A quantum dot of 22 unit cubes in four layers

Layer 1:
· · · · ·
· · · · ·
· A B · ·
C D E · ·

Layer 2:
· F · · ·
· G H · ·
· I J · ·
· K L · ·

Layer 3:
· · · · ·
· M N · ·
· O P · ·
· Q R · ·

Layer 4:
· · · · ·
· · · · ·
· S T U V
· · · · ·

Layers are stacked along z, with x to the right and y up the page. Bound the lowest eigenvalue λ of the continuum −∇² in the union of A to V, with ψ = 0 on its surface. Then bound the probabilities of some well-occupied cubes.

Bounds, including those on probabilities, are rounded outwards (lower ones down, upper ones up). Gaps and the probabilities' ranges come from the printed bounds.

Enlarging the dot lowers λ, so the enclosing 5×4×4 box gives λ ≥ π²(1/25 + 1/16 + 1/16) ≥ 1.628. The ball of the same volume 22, with a radius just under 1.7383, lies lower too (Faber–Krahn), so λ ≥ π²/1.7383² ≥ 3.266. Along a wall-to-wall chord of length ℓ, the kinetic energy is at least π²/ℓ² per unit probability. Summed over the axis-parallel chords through a point, 1/ℓ² is 1/16 + 1/16 + 1/4 = 3/8 in I; 1/16 + 1/9 + 1/4 = 61/144 in J, K, O and P; 1/9 + 1/9 + 1/4 = 17/36 in D, E, L, Q and R; 1/16 + 1/4 + 1/4 = 9/16 in A, B and G; 1/9 + 1/4 + 1/4 = 11/18 in H, M and N; 1/16 + 1/16 + 1 = 9/8 in S and T; and no less in C, F, U and V. So λ ≥ 3π²/8 ≥ 3.701.

A plane section, which costs at least its own lowest level (certified separately), can replace two of the chords. Each cube then pays for its section and for the chord normal to it.

normal | sections and their lower bounds | a cheapest cube | λ ≥
x | ADFGIKMOQS 2.54; BEHJLNPRT 2.57; C, U, V 19.73 | S: 2.54 + π²/16 | 3.15
y | ABIJOPSTUV 3.04; CDEKLQR 3.47; GHMN 4.93; F 19.73 | I: 3.04 + π²/16 | 3.65
z | FGHIJKL 3.49; MNOPQR 3.56; ABCDE 4.69; STUV 10.48 | I: 3.49 + π²/16 | 4.10

The inscribed 2×2×3 box ABDEIJKLOPQR gives λ ≤ 11π²/18 ≤ 6.032. A better trial state mixes the normalized ground states of three boxes, each extended by zero: u₁ on ABDEIJKLOPQR (2×2×3, level 6.032), u₂ on GHIJKLMNOPQR (2×3×2, level 6.032) and u₃ on ABIJOPST (2×1×4, level 12.96). Where they overlap, (∫uᵢuⱼ, ∫∇uᵢ·∇uⱼ) is (0.656, 3.06) for u₁u₂; (0.534, 2.97) for u₁u₃; (0.607, 2.55) for u₂u₃. These are rounded to the safe side, and ψ = 9u₁ + 10u₂ + u₃ has ∫ψ² ≥ 321.832 and ∫|∇ψ|² ≤ 1760.012, so λ ≤ 5.469.

Hersch's method gives each shared face its own number p, and adds p∫ψ² over that face to the energy on one side and −p∫ψ² on the other, which changes nothing in total. Each cube then separates into intervals with these Robin coefficients at their ends (∞ at walls), and λ is at least the lowest cube's level. The table gives each interval's two coefficients and its ground state, with rounded constants and coordinates measured within the cube, and adds up the exact levels, each rounded down.

cube | x ends: ground state | y | z | level ≥
A | (∞, 0.06): sin(1.61x) | (0.22, ∞): sin(1.70(1−y)) | (∞, −1.19): sinh(0.769z) | 2.58 + 2.88 − 0.60 = 4.86
B | (−0.06, ∞): sin(1.53(1−x)) | (0.42, ∞): sin(1.80(1−y)) | (∞, −1.23): sinh(0.850z) | 2.34 + 3.24 − 0.73 = 4.85
C | (∞, −3.86): sinh(3.86x) | (∞, ∞): sin(πy) | (∞, ∞): sin(πz) | −14.88 + 9.86 + 9.86 = 4.84
D | (3.86, −0.01): sin(1.25x + 0.31) | (∞, −0.22): sin(1.42y) | (∞, −0.52): sin(1.14z) | 1.56 + 2.00 + 1.30 = 4.86
E | (0.01, ∞): sin(1.58(1−x)) | (∞, −0.42): sin(1.25y) | (∞, −0.7): sin(0.921z) | 2.48 + 1.55 + 0.84 = 4.87
F | (∞, ∞): sin(πx) | (−3.86, ∞): sinh(3.86(1−y)) | (∞, ∞): sin(πz) | 9.86 − 14.88 + 9.86 = 4.84
G | (∞, 0.11): sin(1.64x) | (−1.09, 3.86): sinh(0.875(1−y) + 0.23) | (∞, 0.26): sin(1.72z) | 2.68 − 0.77 + 2.96 = 4.87
H | (−0.11, ∞): sin(1.50(1−x)) | (−1.06, ∞): sinh(0.427(1−y)) | (∞, 0.18): sin(1.68z) | 2.24 − 0.19 + 2.81 = 4.86
I | (∞, 0.01): sin(1.58x) | (0.4, 1.09): cos(1.12y − 0.34) | (1.19, 0.24): cos(1.06z − 0.84) | 2.48 + 1.24 + 1.13 = 4.85
J | (−0.01, ∞): sin(1.56(1−x)) | (0.42, 1.06): cos(1.12y − 0.36) | (1.23, 0.26): cos(1.08z − 0.85) | 2.44 + 1.25 + 1.17 = 4.86
K | (∞, 0.02): sin(1.58x) | (∞, −0.4): sin(1.26y) | (0.52, 0.3): cos(0.870z − 0.54) | 2.50 + 1.59 + 0.75 = 4.84
L | (−0.02, ∞): sin(1.56(1−x)) | (∞, −0.42): sin(1.25y) | (0.7, 0.3): cos(0.945z − 0.64) | 2.42 + 1.55 + 0.89 = 4.86
M | (∞, 0.02): sin(1.58x) | (−0.85, ∞): sin(0.661(1−y)) | (−0.26, ∞): sin(1.39(1−z)) | 2.50 + 0.43 + 1.91 = 4.84
N | (−0.02, ∞): sin(1.56(1−x)) | (−0.88, ∞): sin(0.593(1−y)) | (−0.18, ∞): sin(1.45(1−z)) | 2.42 + 0.35 + 2.09 = 4.86
O | (∞, −0.01): sin(1.56x) | (0.79, 0.85): cos(1.20y − 0.58) | (−0.24, 2.78): sin(0.991(1−z) + 0.34) | 2.44 + 1.43 + 0.98 = 4.85
P | (0.01, ∞): sin(1.58(1−x)) | (0.81, 0.88): cos(1.21y − 0.59) | (−0.26, 2.57): sin(0.950(1−z) + 0.35) | 2.48 + 1.47 + 0.90 = 4.85
Q | (∞, −0.01): sin(1.56x) | (∞, −0.79): sin(0.777y) | (−0.3, ∞): sin(1.35(1−z)) | 2.44 + 0.60 + 1.82 = 4.86
R | (0.01, ∞): sin(1.58(1−x)) | (∞, −0.81): sin(0.741y) | (−0.3, ∞): sin(1.35(1−z)) | 2.48 + 0.54 + 1.82 = 4.84
S | (∞, 0.07): sin(1.61x) | (∞, ∞): sin(πy) | (−2.78, ∞): sinh(2.76(1−z)) | 2.60 + 9.86 − 7.61 = 4.85
T | (−0.07, 3.85): sin(1.21(1−x) + 0.30) | (∞, ∞): sin(πy) | (−2.57, ∞): sinh(2.54(1−z)) | 1.46 + 9.86 − 6.45 = 4.87
U | (−3.85, 3.86): sinh(3.85(1−x) + 3.3) | (∞, ∞): sin(πy) | (∞, ∞): sin(πz) | −14.83 + 9.86 + 9.86 = 4.89
V | (−3.86, ∞): sinh(3.86(1−x)) | (∞, ∞): sin(πy) | (∞, ∞): sin(πz) | −14.88 + 9.86 + 9.86 = 4.84

Hence λ ≥ 4.84, set by C, F, K, M, R and V, which beats the planes' 4.10. Subdividing tightens this. Each row below uses the optimal p on its grid for the lower bound, and Rayleigh–Ritz with piecewise triquadratic functions for the upper one. Graded parts grow as 1:3:5 from both ends.

parts per side | numbers p | functions | lower | upper | gap/upper | time
1 | 35 | 77 | 4.86 | 5.11 | 4.9% | 10 ms
2 equal | 404 | 963 | 4.93 | 5.06 | 2.6% | 70 ms
4 equal | 3728 | 9383 | 4.987 | 5.046 | 1.2% | 1.3 s
4 graded | 3728 | 9383 | 5.000 | 5.042 | 0.83% | 1.2 s
6 graded | 13140 | 33707 | 5.018 | 5.040 | 0.44% | 15 s

Add a potential ±v where the ground state has probability P. As a trial state it gives λ(±v) ≤ λ ± vP, so with λ ≤ 5.040, Hersch's lower bounds on λ(+v) and λ(−v) confine P.

place | v | λ(+v) ≥ | λ(−v) ≥ | proved range of P | best trial state
I | 2 | 5.307 | 4.613 | 13.3% to 21.4% | 17.2%
J | 2 | 5.305 | 4.615 | 13.2% to 21.3% | 17.2%
O | 2 | 5.189 | 4.737 | 7.4% to 15.2% | 11.0%